The transverse-field Ising model on a tube of 4 stacked triangles, at Γ = 1

With Pauli matrices on 12 sites, H = C − Γ Σ Xᵢ and C = Σ J ZᵢZⱼ over 21 bonds:
J = −1 on 1–2, 1–3, 1–4, 2–3, 2–5, 3–6, 4–5, 4–6, 4–7, 5–6, 5–8, 6–9, 7–8, 7–9, 7–10, 8–9, 8–11, 9–12, 10–11, 10–12, 11–12
Bound the lowest energy E₀.

Bounds are rounded outwards (lower ones down, upper ones up), and the values g(b) are rounded down before they are summed. Errors come from the printed bounds.

C is least, −21, in 2 configurations, such as all up. So −21 − 12×1 = −33 ≤ E₀ ≤ −21. Give each site half of its bonds' energy, of size at most ½Σ|J|. Xᵢ anticommutes with that, so E₀ ≥ −6×√(1² + 1.5²) − 6×√(1² + 2²) ≥ −24.234.

No off-diagonal element is positive, so E₀ ≥ min Hψ/ψ over configurations, for any ψ > 0 (Barta). Take ψ = r^(C/2) with r = 0.634. If flipping site i raises C by 2bᵢ, then Hψ/ψ = Σ g(bᵢ) with g(b) = −b/2 − 0.634ᵇ, which is at least −2.162 at b = 4, −1.755 at 3, −1.402 at 2, −1.134 at 1, −1 at 0, −1.078 at −1, −1.488 at −2, −2.425 at −3, −4.19 at −4. The worst configuration at each value of C:
C | configurations | down spins of the worst | Hψ/ψ
−21 | 2 | {} | 6g(4) + 6g(3) ≥ −23.502
−15 | 18 | {1} | 5g(4) + 3g(3) + g(2) + 2g(1) + g(−3) ≥ −22.17
−13 | 24 | {4} | 2g(4) + 5g(3) + 3g(2) + g(1) + g(−4) ≥ −22.629
−11 | 36 | {1,4} | 2g(4) + 3g(3) + 3g(2) + 2g(1) + g(−1) + g(−2) ≥ −18.629
−9 | 102 | {1,10} | 4g(4) + 2g(2) + 4g(1) + 2g(−3) ≥ −20.838
−7 | 192 | {2,4} | 2g(4) + 3g(3) + 2g(2) + g(1) + g(0) + g(−1) + g(−3) + g(−4) ≥ −22.22
−5 | 342 | {5,7} | 4g(3) + 2g(2) + 2g(1) + 2g(0) + 2g(−4) ≥ −22.472
−3 | 566 | {1,2,3,5,6,7} | 4g(3) + 2g(1) + 4g(0) + 2g(−4) ≥ −21.668
−1 | 732 | {2,4,10} | 2g(4) + g(2) + 3g(1) + 2g(0) + g(−1) + 2g(−3) + g(−4) ≥ −21.246
1 | 738 | {1,5,7} | 2g(3) + 2g(2) + 2g(1) + g(0) + g(−1) + g(−2) + g(−3) + 2g(−4) ≥ −22.953
3 | 588 | {1,3,5,7} | 2g(3) + g(2) + g(1) + 2g(0) + 2g(−1) + g(−2) + g(−3) + 2g(−4) ≥ −22.495
5 | 384 | {1,5,6,7} | 2g(3) + g(1) + 2g(0) + 2g(−1) + 2g(−2) + g(−3) + 2g(−4) ≥ −22.581
7 | 222 | {2,4,8,10} | 2g(2) + 2g(1) + 2g(−1) + 2g(−2) + 2g(−3) + 2g(−4) ≥ −23.434
9 | 108 | {2,3,4,8,10} | g(2) + g(1) + g(0) + 3g(−1) + 2g(−2) + 2g(−3) + 2g(−4) ≥ −22.976
11 | 36 | {2,4,6,8,10} | g(1) + g(0) + 3g(−1) + 3g(−2) + 2g(−3) + 2g(−4) ≥ −23.062
13 | 6 | {2,3,4,8,9,10} | 4g(−1) + 4g(−2) + 2g(−3) + 2g(−4) ≥ −23.494
So Barta's bound is E₀ ≥ −23.502.

The eigenvector certifies −22.76564 ≤ E₀ ≤ −22.76563. It has mean X ≈ 0.30, and weight ≈ 0.76 on the 2 minima of C. Optimized Barta and Rayleigh bounds, with sizes counted after symmetry, and errors from that upper end relative to the 1.76563 that it gains below −21:
  log ψ ∝ C (1 parameter): −23.498 (41%) and −22.253 (29%)
  a weight per bond (4 parameters): −23.220 (26%) and −22.357 (23%)
  + ZᵢZⱼ at distance 2 (7 parameters): −22.944 (10%) and −22.654 (6.3%)
  + all ZᵢZⱼ (10 parameters): −22.902 (7.7%) and −22.706 (3.4%)
  + any function of each bᵢ (13 parameters): −22.800 (1.9%) and −22.750 (0.89%)
Minimizing ⟨H⟩ subject only to ⟨O†O⟩ ≥ 0 needs no enumeration. It gives −23.019 (14%; 32 moments) with O spanned by 1 and single Paulis, −23.019 (14%; 75 moments) with bond ZZ too and −22.778 (0.70%; 475 moments, 0.8 s) with all bond strings.

The two simple lower bounds at other fields, each retuned:
Γ | anticommutation ≥ | r | Barta ≥ | E₀ ≤
0.25 | −21.22 | 0.43 | −21.18 | −21.10
3 | −41.76 | 0.8393 | −40.58 | −38.20
10 | −121.86 | 0.95 | −121.32 | −120.54